The best order of 7 unequal ions in a linear harmonic trap

7 classical particles move on the x axis: 5 of kind A (charge q = 1, trap energy 0.5x²), 1 of kind B (charge q = 2, trap energy x²) and 1 of kind C (charge q = 4, trap energy 2x²). A pair at distance r adds qq′/r. Find the order in the ground state, and enclose its energy E₀.

Bounds, including the cost of other orders, are rounded outwards (lower ones down, upper ones up), and the closest rival's energy down and its slack up. Percentages come from the printed bounds.

Clusters first. Write each trap energy as kx²/2. The k total 11, so Lagrange's identity bounds the trap energy below by Σ_pairs kk′r²/22, and each pair can be minimized alone.
pair | number | energy | best r | minimum
AA | 10 | (1/22)r² + 1/r | 2.224 | 0.6745
AB | 5 | (1/11)r² + 2/r | 2.224 | 1.3489
AC | 5 | (2/11)r² + 4/r | 2.224 | 2.6979
BC | 1 | (4/11)r² + 8/r | 2.224 | 5.3957
So E₀ ≥ 32.37. The sum of a triple's three such pair energies has the minimum (certified as below) AAA 2.258 (×10), ABA 3.677 (×10), ACA 6.431 (×10), ACB 10.105 (×5). Each pair lies in 5 triples, and dividing the total by 5 gives E₀ ≥ 34.83. The 35 clusters of 4, divided by 10, give 37.24. The 21 clusters of 5, divided by 10, give 39.03.

In a fixed order each pair energy is convex in x′ − x, so it lies above its tangent at trial positions, a constant force qq′/r². The particles then decouple. With G the net force on one from the others, minimizing kx²/2 − Gx gives E ≥ E_trial − Σ (kx − G)²/(2k) for that whole order. Take AAACBAA at −2.8, −2, −1.3, −0.2, 1.1, 2, 2.8. For each later particle, a row gives the distance, the pair energy and the force on that particle.
A₁ | 0.8, 1.25, 1.563 | 1.5, 0.6667, 0.444 | 2.6, 1.5385, 0.592 | 3.9, 0.5128, 0.131 | 4.8, 0.2083, 0.043 | 5.6, 0.1786, 0.032
A₂ | 0.7, 1.4286, 2.041 | 1.8, 2.2222, 1.235 | 3.1, 0.6452, 0.208 | 4, 0.25, 0.063 | 4.8, 0.2083, 0.043
A₃ | 1.1, 3.6364, 3.306 | 2.4, 0.8333, 0.347 | 3.3, 0.303, 0.092 | 4.1, 0.2439, 0.059
C₄ | 1.3, 6.1538, 4.734 | 2.2, 1.8182, 0.826 | 3, 1.3333, 0.444
B₅ | 0.9, 2.2222, 2.469 | 1.7, 1.1765, 0.692
A₆ | 0.8, 1.25, 1.563
particle | G | kx | slack
A₁ | −2.805 | −2.8 | 1.3×10⁻⁵
A₂ | −2.027 | −2 | 0.00036
A₃ | −1.319 | −1.3 | 0.00018
C₄ | −0.871 | −0.8 | 0.00063
B₅ | 2.259 | 2.2 | 0.00087
A₆ | 1.93 | 2 | 0.0025
A₇ | 2.833 | 2.8 | 0.00054
The rows' pair energies sum to 4.3549 + 4.7543 + 5.0166 + 9.3053 + 3.3987 + 1.25, and the trap adds 13.9750. The minimum for AAACBAA is therefore in [42.0497, 42.0549].

trial for AAACBAA | lower | upper | gap/E₀
equal spacing 0.9 from −2.8, matched to the equilibrium | 25 | 44 | 45%
equilibrium rounded to 0.1 | 42.0497 | 42.0549 | 0.012%
equilibrium rounded to 0.01 | 42.0516 | 42.0543 | 0.0064%
equilibrium rounded to 0.001 | 42.053932 | 42.053971 | 9.3×10⁻⁵%
Measured from the final upper bound, the cluster bounds leave 23%, 17%, 11% and 7.2%.

The closest rival, AAACABA, taken at −2.82, −2.02, −1.32, −0.22, 0.86, 1.72, 2.75, has the unbalanced forces 0.018, −0.0004, 0.012, 0.004, −0.01, −0.039, 0.005, so it can't go below its energy less its slack, 42.1525 − 0.0007 = 42.1518. Certifying all 21 orders (up to reflection) at their equilibria, in interval arithmetic, took 0.04 s. The table has the lowest 14 and the highest two.
rank | order | spacings | E, at least
1 | AAACBAA | 0.80, 0.70, 1.10, 1.31, 0.89, 0.81 | 42.053966
2 | AAACABA | 0.80, 0.70, 1.10, 1.08, 0.86, 1.03 | 42.1523
3 | AAABCAA | 0.79, 0.68, 0.82, 1.28, 1.19, 0.83 | 42.197
4 | AABACAA | 0.80, 0.88, 0.81, 1.06, 1.19, 0.83 | 42.205
5 | AAAACBA | 0.78, 0.67, 0.64, 1.05, 1.36, 1.05 | 42.258
6 | AACAABA | 0.83, 1.19, 1.04, 0.63, 0.82, 1.02 | 42.372
7 | AAACAAB | 0.80, 0.70, 1.10, 1.06, 0.66, 0.90 | 42.464
8 | AAAACAB | 0.78, 0.67, 0.64, 1.05, 1.12, 0.94 | 42.504
9 | AAABACA | 0.78, 0.67, 0.80, 0.79, 1.06, 1.38 | 42.645
10 | AAAABCA | 0.78, 0.66, 0.62, 0.78, 1.28, 1.38 | 42.703
11 | AACAAAB | 0.83, 1.18, 1.03, 0.61, 0.63, 0.88 | 42.710
12 | AABAACA | 0.79, 0.86, 0.78, 0.61, 1.05, 1.38 | 42.723
13 | AAAAACB | 0.77, 0.66, 0.61, 0.61, 1.03, 1.48 | 42.861
14 | ABAAACA | 1.01, 0.81, 0.60, 0.60, 1.04, 1.37 | 42.916
20 | ABAAAAC | 1.01, 0.80, 0.59, 0.57, 0.59, 1.06 | 43.86
21 | BAAAAAC | 0.87, 0.61, 0.58, 0.57, 0.59, 1.06 | 44.22
The first equilibrium's energy is at most 42.053967. So 42.053966 ≤ E₀ ≤ 42.053967, and the ground state is AAACBAA. Any inequivalent order costs at least 0.098 more, about 0.23% of E₀.